Lower bounds from smaller clusters, for a trion on a neutral donor with hole mass 1 and electron masses 5, 5 and 2

Five point charges move in continuous three-dimensional space, with H = Σ pᵢ²/2mᵢ + Σᵢ<ⱼ qᵢqⱼ/rᵢⱼ and ħ = 1. Particles 1 to 5 have charges +1, −1, −1, −1, +1 and masses ∞, 5, 5, 2, 1. E is the bottom of the spectrum, with identical particles symmetric in space. Labels such as 12 name groups of particles. Bound E by splitting H.

Bounds are rounded outwards (lower ones down, upper ones up). Gaps, and percentages of them, come from the printed numbers.

If H is split into pieces, E is at least the sum of their ground energies. An attraction −g/r with kinetic energy νk²/2, where the momentum k is conjugate to the separation, has the ground energy −g²/(2ν). An isolated pair has ν = 1/mᵢ + 1/mⱼ:
attracting pairs | g | ν | energy alone
12, 13 | 1 | 0.2 | −2.5
14 | 1 | 0.5 | −1
25, 35 | 1 | 1.2 | −5/12
45 | 1 | 1.5 | −1/3

Drop the repulsions (15, 23, 24, 34) and divide each particle's kinetic energy equally among its attractions. Rounded down, the pairs get ν₁₂ = ν₁₃ = 0.1; ν₁₄ = 0.25; ν₂₅ = ν₃₅ = 13/30; ν₄₅ = 7/12, so E ≥ −½[2 × 1/0.1 + 1/0.25 + 2 × 1/(13/30) + 1/(7/12)] ≥ −15.165. Better, particle 2 gives all to 12; 3 gives all to 13; 4 gives 0.75 to 14 and 0.25 to 45; 5 gives 0.38 to 25, 0.37 to 35 and 0.25 to 45. Then ν₁₂ = ν₁₃ = 0.2; ν₁₄ = ν₄₅ = 0.375; ν₂₅ = 0.38; ν₃₅ = 0.37, and E ≥ −½[2 × 1/0.2 + 2 × 1/0.375 + 1/0.38 + 1/0.37] ≥ −10.334.

Any combination Σcₙpₙ with cⱼ − cᵢ = 1 (and c₁ = 0) is conjugate to the separation of i and j. A semidefinite program picks
k₁₂ = p₂ + 0.008p₃ + 0.029p₄ + 0.183p₅, ν₁₂ = 0.1918
k₁₃ = 0.008p₂ + p₃ + 0.029p₄ + 0.183p₅, ν₁₃ = 0.1918
k₁₄ = 0.007p₂ + 0.007p₃ + p₄ + 0.148p₅, ν₁₄ = 0.397
k₂₅ = −0.121p₂ + 0.026p₃ + 0.09p₄ + 0.879p₅, ν₂₅ = 0.497
k₃₅ = 0.026p₂ − 0.121p₃ + 0.09p₄ + 0.879p₅, ν₃₅ = 0.497
k₄₅ = 0.017p₂ + 0.017p₃ − 0.401p₄ + 0.599p₅, ν₄₅ = 0.579
To three decimals, Σνk² is 0.2p₂² + 0.2p₃² + 0.498p₄² + 0.997p₅² + 0.001p₄·p₅, and twice the kinetic energy is 0.2p₂² + 0.2p₃² + 0.5p₄² + p₅². Unrounded, the latter minus the former is positive semidefinite. So E ≥ −½[2 × 1/0.1918 + 1/0.397 + 2 × 1/0.497 + 1/0.579] ≥ −9.349.

A triple can also keep part of a repulsion. Each takes a positive part of the kinetic form, which fixes its three ν (rounded here, with their shares of the isolated values; the rest of each is spent in triples that lack that pair). Its energy is at least inf (hφ)/φ for its Hamiltonian h and any φ > 0 (Barta). Here log φ is a polynomial of 255 terms in compactified distances, and Bernstein expansions verify the infimum. With optimized shares:
123: potential −0.66/r₁₂ − 0.66/r₁₃ + 0.72/r₂₃, with ν₁₂ = 0.1269 (63%), ν₁₃ = 0.1269 (63%), ν₂₃ = 0.2351 (59%). Its pair 12 alone would have −1.716, and the triple is above −1.7362.
124 (and likewise 134): potential −0.19/r₁₂ − 0.435/r₁₄ + 0.47/r₂₄, with ν₁₂ = 0.03792 (19%), ν₁₄ = 0.19874 (40%), ν₂₄ = 0.21789 (31%). Its pair 12 alone would have −0.4760, and the triple is above −0.4810.
125 (and likewise 135): potential −0.15/r₁₂ − 0.41/r₂₅ + 0.405/r₁₅, with ν₁₂ = 0.03416 (17%), ν₂₅ = 0.25504 (21%), ν₁₅ = 0.10253 (10%). Its pair 25 alone would have −0.3296, and the triple is above −0.3357.
145: potential −0.13/r₁₄ − 0.18/r₄₅ + 0.19/r₁₅, with ν₁₄ = 0.08025 (16%), ν₄₅ = 0.15156 (10%), ν₁₅ = 0.01224 (1.2%). Its pair 45 alone would have −0.1069, and the triple is above −0.1082.
235: potential −0.23/r₂₅ − 0.23/r₃₅ + 0.28/r₂₃, with ν₂₅ = 0.1941 (16%), ν₃₅ = 0.1941 (16%), ν₂₃ < 0.0001. Its pair 25 alone would have −0.1363, and the triple is above −0.1386.
245 (and likewise 345): potential −0.36/r₂₅ − 0.41/r₄₅ + 0.53/r₂₄, with ν₂₅ = 0.2906 (24%), ν₄₅ = 0.3769 (25%), ν₂₄ = 0.0056 (0.80%). Its pair 45 alone would have −0.2230, and the triple is above −0.2235.
So E ≥ −1.7362 − 2 × 0.4810 − 2 × 0.3357 − 0.1082 − 0.1386 − 2 × 0.2235 ≥ −4.064.

From above, 300 correlated Gaussians give E ≤ −3.071, in ball arithmetic. Relative to that energy:
pieces | E ≥ | gap | seconds
pairs, equal shares | −15.165 | 394% | –
pairs, tuned shares | −10.334 | 237% | –
pairs, mixed momenta | −9.349 | 204% | 0.04
triples | −4.064 | 32% | 110
Thus −4.064 ≤ E ≤ −3.071, from the row for triples. Triples close 84% of the gap that pairs leave.

The rest is uncertified. The triples' own trial energies add up to −4.017, so up to about 4.7% of their gap comes from bounding them, and the rest from the splitting. With the repulsions dropped, the best triples would give about −9.15. In the Gaussian state the repulsion is 0.728 (15), 1.60 (23) and 0.378 (24, 34), or 43% of the pairs' gap of 6.278. Each triple's mean in that state exceeds its bound. The last column is the loss, relative to |E|, of the best splitting without that triple and its copies.
triple | mean | excess, over all copies | loss without it
123 | −1.6983 | 0.0379 | 46%
124 (×2) | −0.3890 | 0.1840 | 17%
125 (×2) | −0.2545 | 0.1624 | 14%
145 | 0.0796 | 0.1878 | 1.0%
235 | 0.1689 | 0.3075 | 2.9%
245 (×2) | −0.1674 | 0.1122 | 19%

The relaxations' optimal ⟨1/r⟩, beside the Gaussian state's:
pairs | coupling | pairs' optimum | triples' optimum | Gaussians
12, 13 | −1 | 5.21 | 2.7 | 3.46
14 | −1 | 2.52 | 1.0 | 0.190
15 | +1 | dropped | 0.045 | 0.728
23 | +1 | dropped | 0.14 | 1.60
24, 34 | +1 | dropped | under 0.02 | 0.189
25, 35 | −1 | 2.01 | 0.68 | 0.754
45 | −1 | 1.73 | 0.49 | 0.239